Stretching zero-point energy of 1-bromo-1-fluoroethane

Consider the 7 bonds of 1-bromo-1-fluoroethane (SMILES CC(F)Br), leaving out all other motion: 1 is C–Br (1.984 Å, a = 1.56 Å⁻¹); 2 is C–C (1.508 Å, a = 1.79 Å⁻¹); 3 is C–F (1.359 Å, a = 2.07 Å⁻¹); 4 is C–H (1.099 Å, a = 1.97 Å⁻¹); 5 is C–H (1.100 Å, a = 1.92 Å⁻¹); 6 is C–H (1.103 Å, a = 1.93 Å⁻¹); 7 is C–H (1.099 Å, a = 1.92 Å⁻¹). With Δrᵢ a bond's extension and aᵢ its Morse parameter, let xᵢ = aᵢΔrᵢ ∈ ℝ, pᵢ = −i∂/∂xᵢ and yᵢ = 1 − exp(−xᵢ). Wilson's kinetic matrix and B3LYP/def2-SVP force constants, rounded and without couplings under 0.4%, give symmetric matrices g and f. In cm⁻¹, H = p·gp + y·fy, with

p·gp = 3.94p₁² + 9p₂² + 9.82p₃² + 70.4p₄² + 66.8(p₅² + p₇²) + 67.5p₆² − 2.8p₁p₂ − 2.9p₁p₃ − 2.1p₁p₄ − 3.6p₂p₃ − 3.9p₂p₄ − 3.3p₂p₅ − 3.1p₂p₆ − 3.4(p₂p₇ + p₅p₆ + p₅p₇ + p₆p₇) − 3.7p₃p₄,
y·fy = 24000y₁² + 36900y₂² + 35300y₃² + 34500y₄² + 36800y₅² + 35600y₆² + 37000y₇² + 4400y₁y₂ + 8600y₁y₃ + 840y₁y₄ + 5100y₂y₃ + 930y₂y₄ + 780y₂y₅ + 970y₂y₆ + 2600y₃y₄.

Bound its lowest eigenvalue E. All claims are about this model, not about experiment.

Bounds, including any figure marked "at least", are rounded outwards (lower ones down, upper ones up); within lower bounds, ε and d·η/2 are rounded up, and the bonds' energies down. The percentages below come from the printed numbers.

Uncoupled, each bond would be a Morse oscillator with energy √(gᵢᵢfᵢᵢ) − gᵢᵢ/4, in all 306.521 + 574.031 + 586.312 + 1540.861 + 1551.178 + 1533.286 + 1555.432 = 7647.621. Since |2gᵢⱼpᵢpⱼ| ≤ ε(gᵢᵢpᵢ² + gⱼⱼpⱼ²) for ε = |gᵢⱼ|/√(gᵢᵢgⱼⱼ), and likewise for f, paying for the cross terms leaves the shares (0.466, 0.293, 0.503, 0.787, 0.88, 0.885, 0.878) of the gᵢᵢ and (0.763, 0.816, 0.743, 0.933, 0.989, 0.986, 1) of the fᵢᵢ. So E ≥ 182.9 + 281.12 + 358.69 + 1321.58 + 1447.99 + 1433.12 + 1458.45 = 6483.85, and with one quantum in bond 1 the next level is at least 6846.9.

Completing a square with any vector field F(x) gives p·gp ≥ div F − F·g⁻¹F. Take F = N(y − η) for a matrix N with diagonal d, so that div F = Σdᵢ(1 − yᵢ), and put η = f⁻¹d/2. What remains is a quadratic form, and

E ≥ tr N − d·η/2 whenever f − Nᵀg⁻¹N ⪰ 0.

For N = diag(201.5, 355.2, 459.5, 1455.1, 1485.7, 1472.3, 1484.9) that matrix has the pivots 11900, 20100, 9980, 2350, 3050, 2230, 3.81, and E ≥ 6914.2 − 62.28. The choice N = √(gf) makes the matrix vanish. Its trace is half the sum of the harmonic frequencies 564.6, 1061.9, 1223.1, 3044.4, 3115.2, 3155.6, 3180.3, which before their rounding is at least 7672.53. It has d = (288.49, 562.49, 576.10, 1557.06, 1567.26, 1549.55, 1571.58) and η = (0.00391, 0.00616, 0.00642, 0.0222, 0.0212, 0.0217, 0.0212), whose unrounded values give d·η/2 ≤ 71.55.

From above, take the product of exp(−bᵢ(1 − mᵢ)xᵢ + bᵢyᵢ), with b = (78.05, 64.03, 59.96, 22.14, 23.47, 22.97, 23.53) and means ⟨y⟩ = m = (0.00427, 0.00631, 0.00655, 0.0222, 0.0212, 0.0217, 0.0212). Its energy is 3788.86 (kinetic) + 3788.72 (variances) + 71.75 (m·fm). Ritz's method multiplies it by polynomials in y. Each distance below is to the best opposite bound, 7600.98 or 7601.14, relative to the anharmonic correction 71.55.

method | bound | distance | time
N diagonal | ≥ 6851.92 | 1050% | 30 ms
N on bonds that meet (31 entries) | ≥ 7599.5 | 2.3% | 50 ms
N full (49 entries) | ≥ 7600.98 | 0.22% | 40 ms
degree 0 (1 function) | ≤ 7649.4 | 68% | 40 ms
degree 2 (36 functions) | ≤ 7604.0 | 4.2% | 50 ms
degree 4 (330 functions) | ≤ 7601.32 | 0.48% | 70 ms
degree 6 (1716 functions) | ≤ 7601.16 | 0.25% | 100 ms
degree 8 (6435 functions) | ≤ 7601.14 | 0.22% | 300 ms

Temple's inequality cannot start, since 6846.9 is 754 below the trial energy. So 7600.98 ≤ E ≤ 7601.14 for 1-bromo-1-fluoroethane, and the uncoupled value is too high by at least 46.

Forcing some entries of N to zero, and maximizing its trace again, shows what the 5 kinds of pair with the largest |NᵢⱼNⱼᵢ| are worth; the loss is the fall in the lower bound. Couplings are relative to the geometric mean of the diagonal, and the correlation of the y's is the Ritz state's.

pairs | bonds | in g | in f | correlation | loss
(2,3) | C–C, C–F | −0.191 | 0.071 | −0.128 | 79
(1,2) | C–Br, C–C | −0.235 | 0.074 | −0.152 | 82
(2,7) | C–C, C–H | −0.069 | 0 | −0.032 | 51
(2,4) | C–C, C–H | −0.077 | 0.013 | −0.039 | 54
(2,5) | C–C, C–H | −0.067 | 0.011 | −0.035 | 39

For other masses, recalculate the full N, and the Ritz value at degree 8 with b and m adapted to the new g. A deuteron on bond 4 makes g₄₄ = 37.97 and 7191.48 ≤ E ≤ 7191.65. A deuteron on bond 5 makes g₅₅ = 35.99 and 7190.47 ≤ E ≤ 7190.63. A deuteron on bond 6 makes g₆₆ = 36.37 and 7195.39 ≤ E ≤ 7195.55. A deuteron on bond 7 makes g₇₇ = 35.99 and 7189.39 ≤ E ≤ 7189.55. In this model deuterium therefore prefers bond 7 (C–H), by at least 0.92 cm⁻¹.

Gaps and ratios use the printed bounds unless stated. Intermediate decimals and uncertified values are each rounded from full precision. The final lower bound is that of the full N, kept to eight decimals.